Casimir inequalities for a spin-½ Heisenberg strip with three sites, two pentagons and one hexagon per cell

Each cell n ∈ ℤ has spins aₙ, bₙ and cₙ of length ½ (ħ = 1), and

H = Σₙ [aₙ·bₙ + aₙ·bₙ₊₁ + bₙ·cₙ₊₁ + cₙ·aₙ₊₂ + cₙ·cₙ₊₁].

Bound the ground-state energy per cell, e, in exact rationals by adding angular momenta.

Bounds and percentage ranges are rounded outwards (lower ends down, upper ends up), but a fraction's decimal after ≈ is rounded to the nearest. The gap and percentages come from the printed bounds.

Averaged over n, let x = ⟨aₙ·bₙ⟩, y = ⟨aₙ·bₙ₊₁⟩, z = ⟨bₙ·cₙ₊₁ + cₙ·aₙ₊₂⟩/2 and u = ⟨cₙ·cₙ₊₁⟩, so that e = x + y + 2z + u. A block here is two groups of spins, with one coupling inside each and one between them. The pairs in a group of total length A add up to [A(A + 1) − Σs(s + 1)]/2, and groups of lengths A ≥ B have a scalar product in [−B(A + 1), AB]. A block's lowest level, averaged over its images under the lattice's symmetries, is a linear inequality on the means, and a linear program combines these.

Single bonds give x ≥ −3/4, y ≥ −3/4, z ≥ −3/4 and u ≥ −3/4, so e ≥ −3/4 − 3/4 − 3/2 − 3/4 = −15/4 = −3.75.

Blocks of three spins:
- a₁·(b₁ + b₂) ≥ −½×(1 + 1), so x + y ≥ −1 (the last optimum had −3/2).
- c₂·(b₁ + a₄) ≥ −½×(1 + 1), so z ≥ −1/2 (was −3/4).
- c₂·(c₁ + c₃) ≥ −½×(1 + 1), so u ≥ −1/2 (was −3/4).
Then e = (x + y) + 2z + u ≥ −1 − 1 − 1/2 = −5/2 = −2.5. An optimal point is x = −1/2, y = −1/2, z = −1/2, u = −1/2.

Blocks of four spins:
- b₂·(a₁ + a₂ + c₃) ≥ −½×(3/2 + 1), so x + y + z ≥ −5/4 (was −3/2).
- c₂·(b₁ + c₁ + c₃) ≥ −½×(3/2 + 1), so z + 2u ≥ −5/4 (was −3/2).
- c₂·(b₁ + c₁ + a₄) ≥ −½×(3/2 + 1), so 2z + u ≥ −5/4 (was −3/2).
Then e = (x + y + z) + (1/3)(z + 2u) + (1/3)(2z + u) ≥ −5/4 − 5/12 − 5/12 = −25/12 ≈ −2.0833. An optimal point is x = −1/4, y = −7/12, z = −5/12, u = −5/12.

Blocks of five spins:
- c₂·(b₁ + c₁ + c₃ + a₄) ≥ −½×(2 + 1), so z + u ≥ −3/4 (was −5/6).
Then e = (x + y + z) + (z + u) ≥ −5/4 − 3/4 = −2. An optimal point is x = −3/4, y = −1/4, z = −1/4, u = −1/2. Such blocks of six gain nothing in x, y, z and u alone.

Bring in the uncoupled p = ⟨aₙ·aₙ₊₁ + bₙ·bₙ₊₁⟩/2, q = ⟨aₙ·cₙ₊₁ + cₙ·bₙ₊₂⟩/2 and r = ⟨aₙ·cₙ₊₂ + cₙ·bₙ₊₃⟩/2, which must cancel in the end:
- With a₁ + a₂ + c₃ of length ½ or 3/2, 3 b₂·(a₁ + a₂ + c₃) + a₁·a₂ + a₁·c₃ + a₂·c₃ is at least −9/4 − 3/4 = −3 or −15/4 + 3/4 = −3, so 3x + 3y + 3z + p + q + r ≥ −3.
- With c₂ + c₃ of length 0 or 1, −2 a₁·(c₂ + c₃) + c₂·c₃ is at least 0 − 3/4 = −3/4 or −1 + 1/4 = −3/4, so u − 2q − 2r ≥ −3/4.
- a₁·a₂ ≤ ½×½, so p ≤ 1/4.
Then e = (1/3)(3x + 3y + 3z + p + q + r) + (2/3)(z + u) + (1/6)(2z + u) + (1/6)(u − 2q − 2r) − (1/3)p ≥ −1 − 1/2 − 5/24 − 1/8 − 1/12 = −23/12 ≈ −1.9167. An optimal point is x = −5/12, y = −1/4, z = −1/2, u = −1/4, p = 1/4, q = 1/6, r = 1/12.

Bring in the uncoupled t = ⟨bₙ·cₙ + cₙ·aₙ₊₁⟩/2, which must cancel in the end:
- (b₁ + c₁ + c₂)² ≥ 3/4 (spin ½ or more) puts its three pairs' sum at or above (3/4 − 3×3/4)/2, so z + u + t ≥ −3/4.
- With b₁ + c₂ of length 0 or 1, −2 b₂·(b₁ + c₂) + b₁·c₂ is at least 0 − 3/4 = −3/4 or −1 + 1/4 = −3/4, so z − 2p − 2t ≥ −3/4.
Then e = (1/3)(3x + 3y + 3z + p + q + r) + (1/2)(z + u) + (1/3)(z + u + t) + (1/6)(z − 2p − 2t) + (1/6)(u − 2q − 2r) ≥ −1 − 3/8 − 1/4 − 1/8 − 1/8 = −15/8 = −1.875. An optimal point is x = −5/8, y = −1/4, z = −1/4, u = −1/2, p = 1/4, q = 1/8, r = 0, t = 0.

All two-group blocks of up to six among nine consecutive spins (ordered a₁, b₁, c₁, a₂, …), with 16 unknowns, give e ≥ −1.7712 from 14 inequalities, a separate certificate that is not printed. The uncoupled p, q, r and t were picked with hindsight, by trying subsets of the means in this program's certificate.

From above, take products of blocks in which two groups at full length are coupled to their least total spin. The projection theorem gives the moments, and a bond between blocks has their product. Periods of 1, 2 and 3 cells were searched.
- Single spins, repeated every two cells: point a₁, a₂, c₂ up and b₁, c₁, b₂ down. Then x = −1/4, y = −1/4, z = (−2×1/4 + 2×1/4)/4 = 0 and u = −1/4, so e ≤ −3/4 = −0.75.
- Pairs, repeated every two cells: couple a₁ with b₁ to a singlet, so that ⟨a₁·b₁⟩ = −3/4; likewise c₁ with c₂; likewise a₂ with b₂. Then x = −3/4, y = 0, z = 0 and u = (−3/4 + 0)/2 = −3/8, so e ≤ −9/8 = −1.125.
- Up to five spins, repeated every two cells: couple c₁ + b₃ (spin 1) with a₃ to total spin ½, pointing up, so that, for example, ⟨c₁·a₃⟩ = −1/2, ⟨cᶻ₁⟩ = 1/3 and ⟨aᶻ₃⟩ = −1/6; likewise c₂ + b₄ with a₄, pointing down. Then x = −1/2, y = 1/18, z = (−2×1/9 − 2×1/2)/4 = −11/36 and u = −1/9, so e ≤ −7/6 ≈ −1.1667.

Numerically, locally translation-invariant density matrices on 11 spins certify e ≥ −1.631 (1 s for the best cluster tried), and a matrix-product state of bond dimension 32 certifies e ≤ −1.497 (2 s). The gap between the rational bounds −1.7712 (from all two-group blocks) and −7/6 is 0.605, about 40% of |e| ≈ 1.497. By the numerical bounds, the rational lower bound's own error is 23 to 46% of that gap.

The matrix-product state has x = −0.5721, y = −0.1484, z = −0.2175, u = −0.3416, p = 0.0891, q = 0.1275, r = −0.0503 and t = 0.0767 (uncertified). Its excess over −15/8, which includes its own error, is the sum of each inequality's slack times its multiplier:

inequality | slack | multiplier | product
3x + 3y + 3z + p + q + r ≥ −3 | 0.3523 | 1/3 | 0.1174
z + u ≥ −3/4 | 0.1909 | 1/2 | 0.0955
z + u + t ≥ −3/4 | 0.2676 | 1/3 | 0.0892
z − 2p − 2t ≥ −3/4 | 0.2009 | 1/6 | 0.0335
u − 2q − 2r ≥ −3/4 | 0.2540 | 1/6 | 0.0423

These products, from the rounded means, add up to 0.3779.

With coupling J on the u bonds, e = x + y + 2z + Ju. Leaving out the uncoupled pairs, the inequalities above give:

J | optimal x, y, z, u | e ≥
0 to 1 | −1/2, −1/4, −1/2, −1/4 | −7/4 − (1/4)J
1 to 4 | −3/4, −1/4, −1/4, −1/2 | −3/2 − (1/2)J